Effective mass along ∇x from the ground state's density, in a hexagonal lattice with plane group p6

In the infinite continuum, H = −∇² + (∇²√ρ)/√ρ has ground state √ρ, where

ρ = 1 − 0.2 C₁ + 0.3 C₂
C₁ = cos 2x + cos 2y + cos(2x − 2y)
C₂ = cos(3x − 2y) + cos(2x + y) + cos(x − 3y)

The coordinates are the phases of the reciprocal basis vectors, in which ∇² = ∂x² + ∂x∂y + ∂y². For small k along ∇x the lowest band is φ|k|². Bound φ = m/m*, which is also a mean-field condensate's superfluid fraction at this density.

Bounds are rounded outwards (lower ones down, upper ones up). Percentages come from the printed numbers.

For periodic u, the state √ρ exp(iκ(x + u)) has energy κ²J, where J = ⟨ρ|∇(x + u)|²⟩ is a mean over the cell. The best u is exact to order κ², so φ = min J. Subdividing the cell proves 0.09 ≤ ρ ≤ 2.04, so φ ≥ 0.09. By Cauchy–Schwarz, any conserved current also gives a lower bound. A uniform one gives φ ≥ 1/⟨1/ρ⟩ ≥ 0.71. At fixed x, ρ averages to 1 − 0.2 cos 2x, so the best u(x) gives the harmonic mean of that, φ ≤ 0.98.

Any u has a residual r = ∇·ρ∇(x + u), and correcting it would lower J by exactly ⟨r (−∇·ρ∇)⁻¹ r⟩. Replacing ρ there by its extremes puts the minimum between J − R/0.09 and J − R/2.04, where R = ⟨r (−∇²)⁻¹ r⟩. These 31 waves are needed, with −∇²f = tf:

wave | t | mean square
f₁ = sin 2x | 4 | 1/2
f₂ = sin(2x − 2y) | 4 | 1/2
f₃ = sin 2y | 4 | 1/2
f₄ = sin(3x − 2y) | 7 | 1/2
f₅ = sin(2x + y) | 7 | 1/2
f₆ = sin(x − 3y) | 7 | 1/2
f₇ = sin x | 1 | 1/2
f₈ = sin y | 1 | 1/2
f₉ = sin(2x − y) | 3 | 1/2
f₁₀ = sin(x − 2y) | 3 | 1/2
f₁₁ = sin 3x | 9 | 1/2
f₁₂ = sin(3x − 3y) | 9 | 1/2
f₁₃ = sin 3y | 9 | 1/2
f₁₄ = sin(4x − 2y) | 12 | 1/2
f₁₅ = sin(2x + 2y) | 12 | 1/2
f₁₆ = sin(2x − 4y) | 12 | 1/2
f₁₇ = sin(4x − y) | 13 | 1/2
f₁₈ = sin(3x − 4y) | 13 | 1/2
f₁₉ = sin(x + 3y) | 13 | 1/2
f₂₀ = sin 4x | 16 | 1/2
f₂₁ = sin(4x − 4y) | 16 | 1/2
f₂₂ = sin(5x − 2y) | 19 | 1/2
f₂₃ = sin(3x − 5y) | 19 | 1/2
f₂₄ = sin(2x + 3y) | 19 | 1/2
f₂₅ = sin(5x − y) | 21 | 1/2
f₂₆ = sin(5x − 4y) | 21 | 1/2
f₂₇ = sin(4x + y) | 21 | 1/2
f₂₈ = sin(4x − 5y) | 21 | 1/2
f₂₉ = sin(x + 4y) | 21 | 1/2
f₃₀ = sin(6x − 4y) | 28 | 1/2
f₃₁ = sin(4x + 2y) | 28 | 1/2

∇x·∇C₁ = −2 f₁ − f₂ − f₃ and ∇x·∇C₂ = −2 f₄ − 2.5 f₅ + 0.5 f₆. So u = 0 has r = 0.4 f₁ + 0.2 f₂ + 0.2 f₃ − 0.6 f₄ − 0.75 f₅ + 0.15 f₆ and R = 0.4²×(1/2)/4 + 0.2²×(1/2)/4 + 0.2²×(1/2)/4 + 0.6²×(1/2)/7 + 0.75²×(1/2)/7 + 0.15²×(1/2)/7 ≈ 0.09750, giving −0.09 ≤ φ ≤ 0.96, which gains nothing from below. Next vary u in f₁, f₂, f₄ and f₅.

−∇·(C₁∇f₁) = f₂ + f₃ + 3 f₁₄ + 3 f₁₅ + 4 f₂₀
−∇·(C₂∇f₁) = (1/2) f₈ + (3/2) f₁₂ + (5/2) f₁₉ + 4 f₂₂ + (9/2) f₂₇
−∇·(C₁∇f₂) = f₁ − f₃ + 3 f₁₄ + 3 f₁₆ + 4 f₂₁
−∇·(C₂∇f₂) = (1/2) f₇ − (3/2) f₁₃ + (5/2) f₁₇ + 4 f₂₃ + (9/2) f₂₆
−∇·(C₁∇f₄) = f₇ + (3/2) f₁₀ + 3 f₁₁ + 4 f₁₈ + (11/2) f₂₂ + 6 f₂₆
−∇·(C₂∇f₄) = (7/4) f₅ + (7/4) f₆ + (21/4) f₂₅ + (21/4) f₂₈ + 7 f₃₀
−∇·(C₁∇f₅) = f₈ + (3/2) f₉ + 3 f₁₃ + 4 f₁₇ + (11/2) f₂₄ + 6 f₂₇
−∇·(C₂∇f₅) = (7/4) f₄ − (7/4) f₆ + (21/4) f₂₅ + (21/4) f₂₉ + 7 f₃₁

With coefficients c₁, c₂, c₄ and c₅, J = 1 − 0.4 c₁ − 0.2 c₂ + 0.6 c₄ + 0.75 c₅ + 2 c₁² − 0.2 c₁c₂ + 2 c₂² + 3.5 c₄² + 0.525 c₄c₅ + 3.5 c₅². Near its minimum, u = 0.1 f₁ + 0.06 f₂ − 0.08 f₄ − 0.1 f₅ has J ≈ 0.9126 and
r = 0.012 f₁ − 0.02 f₂ + 0.208 f₃ + 0.0125 f₄ − 0.008 f₅ + 0.1395 f₆ − 0.025 f₇ − 0.035 f₈ − 0.03 f₉ − 0.024 f₁₀ − 0.048 f₁₁ − 0.045 f₁₂ − 0.033 f₁₃ + 0.096 f₁₄ + 0.06 f₁₅ + 0.036 f₁₆ − 0.125 f₁₇ − 0.064 f₁₈ − 0.075 f₁₉ + 0.08 f₂₀ + 0.048 f₂₁ − 0.208 f₂₂ − 0.072 f₂₃ − 0.11 f₂₄ + 0.2835 f₂₅ − 0.177 f₂₆ − 0.255 f₂₇ + 0.126 f₂₈ + 0.1575 f₂₉ + 0.168 f₃₀ + 0.21 f₃₁.
Then R ≈ 0.01825 (its largest parts being 30% from f₃, 10% from f₂₅ and 8.5% from f₂₇), so 0.70 ≤ φ ≤ 0.91. The best u has the symmetry of ∇x·∇ρ, and all such waves up to a cutoff give:

symmetrized waves in u | J ≤ | φ ≥ | φ ≤ | width/(1 − φ) | time
15 with t ≤ 7 | 0.91 | 0.76 | 0.90 | 121% | 1 ms
36 with t ≤ 19 | 0.898 | 0.799 | 0.894 | 82% | 1 ms
81 with t ≤ 43 | 0.888 | 0.871 | 0.887 | 14% | 2 ms
180 with t ≤ 97 | 0.8851 | 0.8821 | 0.8849 | 2.4% | 3 ms
384 with t ≤ 211 | 0.88453 | 0.88419 | 0.88452 | 0.29% | 8 ms

So 1.13055 ≤ m*/m ≤ 1.13098. The table's percentages take 1 − φ as 0.11548. Second order in ρ − 1 gives 1 − 0.09750, which is provably too high, by about 16% of 1 − φ.

Changing the modulation gives:

ρ | second order | certified φ
1 − 0.1 C₁ + 0.15 C₂ | 0.976 | [0.975, 0.976]
1 + 0.3 C₂ | 0.933 | [0.933, 0.934]
1 − 0.2 C₁ | 0.970 | [0.967, 0.968]